The saturation field of the Kondo–Heisenberg model on the distorted diamond chain

Spin-½ electrons move on an infinite one-dimensional lattice with sites A, B and C in each cell. Each site i also has a localized spin ½, labelled i′. Each cell's bonds, with the far end's cell offset in brackets, are of two types:
  α (strong sides): A–B, C–A(1), with t = 1, J′ = 2
  β (weak sides): A–C, B–A(1), with t = 0.7, J′ = 0.98
Coordination numbers are 4 for A, and 2 for B and C.

  H = Σ_bonds [−t T_ij + J′ S_i′·S_j′] + Σ_sites J_K S_i·S_i′,

with T_ij = Σ_σ (c†_iσ c_jσ + h.c.) and S_i the spin at i. Here J_K = −2. There is n = 1 electron per site. A field adds −ω times the total Sᶻ. What is the least ω = ω_c at which the state with all spins up is a ground state?

Bounds are rounded outwards (lower ones down, upper ones up), and Lanczos's values of Δ up. Percentages come from the printed bounds.

A lower bound on ω_c. The polarized state cannot hop, and is an eigenstate of H with energy −1/300 per site. If one flipped spin changes H by Δ, a dilute gas of them wins for ω < −Δ. Apply 2 S⁻_A + 4 S⁻_A′ − S⁻_B − 2 S⁻_B′ − S⁻_C − 2 S⁻_C′, summed over the cells R with phase exp(ikR) at k = 0. Lanczos's recursion from this state has the diagonal elements −3.376, ≈3.6143, ≈0.48917, ≈0.086031, ≈2.3820 and squared couplings 3.199344, ≈4.6779, ≈8.9437, ≈4.5692. Numbers marked ≈ are rounded from exact fractions, which the later steps use. Two vectors give Δ ≤ −3.8070, and further ones −3.8745, −3.9594 and −4.0052.
A larger basis has every configuration, up to translation, that H reaches in a few steps from a flip within one site. With 116 of them, the lowest Δ is about −4.032 at k = 0, −3.985 at π/6, −3.847 at π/3, −3.632 at π/2, −3.358 at 2π/3, −3.059 at 5π/6 and −2.882 at π. At k = 0 the proved bounds are:
steps | configurations | ω_c is at least
1 | 14 | 3.8089
2 | 26 | 3.9323
3 | 34 | 3.9828
4 | 44 | 4.0073
6 | 62 | 4.0255
9 | 88 | 4.0312
12 | 116 | 4.0320
The flip can also fall apart. A hole at k = 0 changes H by at most −1.9041, and a distant down electron at k = 0 by at most −1.9041, so ω_c ≥ 3.8082, which is no better.

An upper bound. Spread the terms of one cell of H − ωSᶻ over equivalent places in a cluster operator h, or in several (I, II, …). The whole is then a positive sum of symmetric copies of these, so if all spins up is lowest in each, it is an exact ground state. The table has the least ω for which this was proved, with each type of term's total shared equally and with the shares optimized. In equal sharing, each of several clusters counts once for every symmetric copy that it has per cell. The equivalent sites are B ~ C. Sites are named by position, so B1 is site B of cell 1.
row | sites | bonds | equal weights | optimized | excess over 4.032 | seconds
(a) | A0 B0; A0 C0 | 1α; 1β | 5.582 | 4.386 | 8.8% | 0.1
(b) | A0 B0 C0 | 1α 1β | 4.463 | 4.307 | 6.8% | <0.1
(c) | A0 B0 A1 | 1α 1β | 4.678 | 4.253 | 5.5% | 0.1
(d) | A0 B0 C0 A1 | 2α 2β | 4.213 | 4.213 | 4.5% | 0.4

Row (a), with sites numbered from 1 as listed, has bonds α 12 in I and β 12 in II. At ω = 4.39, take
  h on I = −2 T_12 − 1.263 S_1·S_1′ − 2.266 S_2·S_2′ + 4 S_1′·S_2′ − 2.586 Sᶻ_1 − 2.949 Sᶻ_1′ − 5.16 Sᶻ_2 − 5.909 Sᶻ_2′.
  h on II = −1.4 T_12 − 0.737 S_1·S_1′ − 1.734 S_2·S_2′ + 1.96 S_1′·S_2′ − 1.804 Sᶻ_1 − 1.441 Sᶻ_1′ − 3.62 Sᶻ_2 − 2.871 Sᶻ_2′.
All spins up has −8.18425 and −4.99575. With Sᶻ lower by ½, 1, 3/2, … the lowest levels exceed that by about 0.23, 0.003, 0.44, 0.23, 4.46, 8.21, 13.04, 16.60 on I; 0.15, 0.003, 0.29, 0.15, 3.12, 4.57, 7.25, 9.74 on II. So ω_c ≤ 4.39. The table's 4.386 has a separate certificate, not shown, with less rounded coefficients.

Row (b) has bonds α 12, β 13. At ω = 4.31, take
  h = −2 T_12 − 1.4 T_13 − 2 S_1·S_1′ − 2.638 S_2·S_2′ − 1.362 S_3·S_3′ + 4 S_1′·S_2′ + 1.96 S_1′·S_3′ − 4.31 Sᶻ_1 − 4.31 Sᶻ_1′ − 5.097 Sᶻ_2 − 3.523 Sᶻ_3 − 5.788 Sᶻ_2′ − 2.832 Sᶻ_3′.
All spins up has −12.94. The levels exceed that by about 0.25, 0.003, 0.56, 0.33, 2.64, 3.96, 6.10, 7.90, 12.62, 16.69, 21.71, 25.86. So ω_c ≤ 4.31. The table's 4.307 has a separate certificate.

Row (c) has bonds α 12, β 23. At ω = 4.26, take
  h = −2 T_12 − 1.4 T_23 − 1.643 S_1·S_1′ − 0.357 S_3·S_3′ − 4 S_2·S_2′ + 4 S_1′·S_2′ + 1.96 S_2′·S_3′ − 2.57 Sᶻ_1 − 1.69 Sᶻ_3 − 2.825 Sᶻ_1′ − 1.435 Sᶻ_3′ − 8.52 Sᶻ_2 − 8.52 Sᶻ_2′.
All spins up has −12.79. The levels exceed that by about 0.15, 0.006, 0.33, 0.23, 1.15, 1.11, 2.00, 2.82, 9.02, 14.06, 20.79, 25.56. So ω_c ≤ 4.26. The table's 4.253 has a separate certificate.

Row (d) has bonds α 12 34, β 13 24. At ω = 4.22, take
  h = −2(T_12 + T_34)/2 − 1.4(T_13 + T_24)/2 − 2(S_1·S_1′ + S_4·S_4′)/2 − 4(S_2·S_2′ + S_3·S_3′)/2 + 4(S_1′·S_2′ + S_3′·S_4′)/2 + 1.96(S_1′·S_3′ + S_2′·S_4′)/2 − 4.22(Sᶻ_1 + Sᶻ_4)/2 − 4.22(Sᶻ_1′ + Sᶻ_4′)/2 − 8.44(Sᶻ_2 + Sᶻ_3)/2 − 8.44(Sᶻ_2′ + Sᶻ_3′)/2.
All spins up has −12.67. The levels exceed that by about 0.14, 0.005, 0.32, 0.20, 1.19, 1.05, 1.93, 2.72, 5.29, 7.55, 10.93, 12.95, 16.30, 19.03, 22.37, 25.32. So ω_c ≤ 4.22. The table's 4.213 has a separate certificate.

Result: 4.032 ≤ ω_c ≤ 4.213. So no larger complex can lie more than 0.181 per flip below the best of the trial states. The upper bound comes from the separate certificate for row (d).